The spinless Salpeter equation for a particle of mass 1 in the Gaussian well

In the continuum in three dimensions (ħ = c = 1), H = √(p² + 1) + V(r), with V = −2.5e^(−0.25r²). Bound the lowest level E for ℓ = 0, 1 and 2. Gaps are relative to the binding energy below 1.

Bounds are rounded outwards (lower ones down, upper ones up). Gaps and other percentages come from the printed numbers.

Two local substitutes for the root give lower bounds. One is Herbst's inequality, which in the sector ℓ is |p| ≥ C/r with C = 2Γ(ℓ/2 + 1)²/Γ(ℓ/2 + ½)². It's applied after √(p² + 1) ≥ s|p| + √(1 − s²) for any s in [0, 1]. The other uses that the square root is operator monotone: for any φ(r), 1 + p² ≥ M = 1 + φ′ + (2ℓ + 2)φ/r − φ², so H ≥ V + √M if M ≥ 0. From above, the root lies below each tangent (1 + p² + μ²)/(2μ), which gives a Schrödinger operator, and Ritz's method can take it exactly in momentum space. All bounds are proved in interval arithmetic. Brackets show the gap to the best bound on the other side.

For ℓ = 0, where the binding energy is about 1.27 (uncertified):
- With C = 2/π and s = 0.67, V + 0.67C/r ≥ −1.604, with its minimum at r ≈ 0.73, and the mass adds about 0.742, so E ≥ −0.87 (47%).
- φ = 5.5r/(4 + r²) gives M = 1 + 16.5/(4 + r²) − 41.25r²/(4 + r²)² and E ≥ −0.322 (4.2%), tightest at r ≈ 1.1.
- φ = 6r/(4 + r²) − 0.118r/√(0.25 + r²) gives M = 1 − 0.354/√(0.25 + r²) − 0.013924r²/(0.25 + r²) + 18/(4 + r²) + 0.118r²/(0.25 + r²)^(3/2) + 1.416r²/((4 + r²)√(0.25 + r²)) − 48r²/(4 + r²)² and E ≥ −0.311 (3.3%), tightest at r ≈ 0 and 1.2.
- The best φ solves a Klein–Gordon problem: a validated node count shows 1 + p² ≥ max(−0.293 − V, 0)², so E ≥ −0.293 (1.9%).
- The nonrelativistic tangent μ = 1 adds 1 to the level of p²/2 + V, at most −1.0701, so E ≤ −0.070 (18%).
- The tangent μ = 1.62 adds about 1.1186 to the level of p²/3.24 + V, at most −1.3330, so E ≤ −0.214 (6.2%).
- The radial function e^(−1.4r) has ⟨V⟩ ≈ −1.8378 and ⟨p²⟩ = 1.96, so Jensen's inequality would put its kinetic term below 1.7205. Its momentum density, ∝ p²/(p² + 1.96)⁴, gives about 1.6084, so E ≤ −0.229 (5.0%).
- Polynomials of 4, 6 and 8 terms times e^(−3r) give E ≤ −0.26835, −0.26899 and −0.26901 (1.1 s).
So −0.293 ≤ E ≤ −0.26901, a gap of 1.9%. The last Ritz step gained under 0.1% of that.

For ℓ = 1, where the binding energy is about 0.631 (uncertified):
- With C = π/2 and s = 0.82, V + 0.82C/r ≥ −0.677, with its minimum at r ≈ 1.1, and the mass adds about 0.5724, so E ≥ −0.105 (75%).
- φ = 6.4r/(4 + r²) gives M = 1 + 32/(4 + r²) − 53.76r²/(4 + r²)² and E ≥ 0.313 (8.9%), tightest at r ≈ 1.4.
- φ = 7.3r/(4 + r²) − 0.41r/(1 + r²) gives M = 1 − 2.05/(1 + r²) + 36.5/(4 + r²) + 0.6519r²/(1 + r²)² + 5.986r²/((1 + r²)(4 + r²)) − 67.89r²/(4 + r²)² and E ≥ 0.336 (5.3%), tightest at r ≈ 1.6.
- The best φ gives E ≥ 0.354 (2.4%).
- The nonrelativistic tangent μ = 1 adds 1 to the level of p²/2 + V, at most −0.3207, so E ≤ 0.680 (52%).
- The tangent μ = 1.9 adds about 1.2132 to the level of p²/3.8 + V, at most −0.7827, so E ≤ 0.431 (12%).
- The radial function r e^(−1.7r) has ⟨V⟩ ≈ −1.4821 and ⟨p²⟩ = 2.89, so Jensen's inequality would put its kinetic term below 1.9724. Its momentum density, ∝ p⁴/(p² + 2.89)⁶, gives about 1.8717, so E ≤ 0.390 (5.7%).
- Polynomials of 4, 6 and 8 terms times r e^(−2.5r) give E ≤ 0.37055, 0.36933 and 0.36931 (1.1 s).
So 0.354 ≤ E ≤ 0.36931, a gap of 2.4%. The last Ritz step gained 0.13% of that.

For ℓ = 2, where the binding energy is about 0.104 (uncertified):
- With C = 8/π and s = 0.85, V + 0.85C/r ≥ 0, with its minimum at r → ∞, and the mass adds about 0.5268, so E ≥ 0.526 (356%).
- φ = 7r/(4 + r²) gives M = 1 + 49/(4 + r²) − 63r²/(4 + r²)² and E ≥ 0.854 (41%), tightest at r ≈ 1.7.
- φ = 7.7r/(4 + r²) − 0.44r/(1 + r²) gives M = 1 − 3.08/(1 + r²) + 53.9/(4 + r²) + 0.6864r²/(1 + r²)² + 6.776r²/((1 + r²)(4 + r²)) − 74.69r²/(4 + r²)² and E ≥ 0.870 (26%), tightest at r ≈ 1.6 and 5.3.
- The best φ gives E ≥ 0.8869 (9.3%).
- The tangent μ = 2 adds 1.25 to the level of p²/4 + V, at most −0.28935, so E ≤ 0.9607 (71%).
- The radial function r² e^(−1.8r) has ⟨V⟩ ≈ −1.07289 and ⟨p²⟩ = 3.24, so Jensen's inequality would put its kinetic term below 2.05913. Its momentum density, ∝ p⁶/(p² + 3.24)⁸, gives about 1.97805, so E ≤ 0.9052 (18%).
- Polynomials of 4, 6 and 8 terms times r² e^(−2r) give E ≤ 0.89675, 0.89674 and 0.89656 (1.0 s).
So 0.8869 ≤ E ≤ 0.89656, a gap of 9.3%. The last Ritz step gained 1.9% of that.

The step from ℓ = 0 to ℓ = 1 is therefore between 0.623 and 0.663.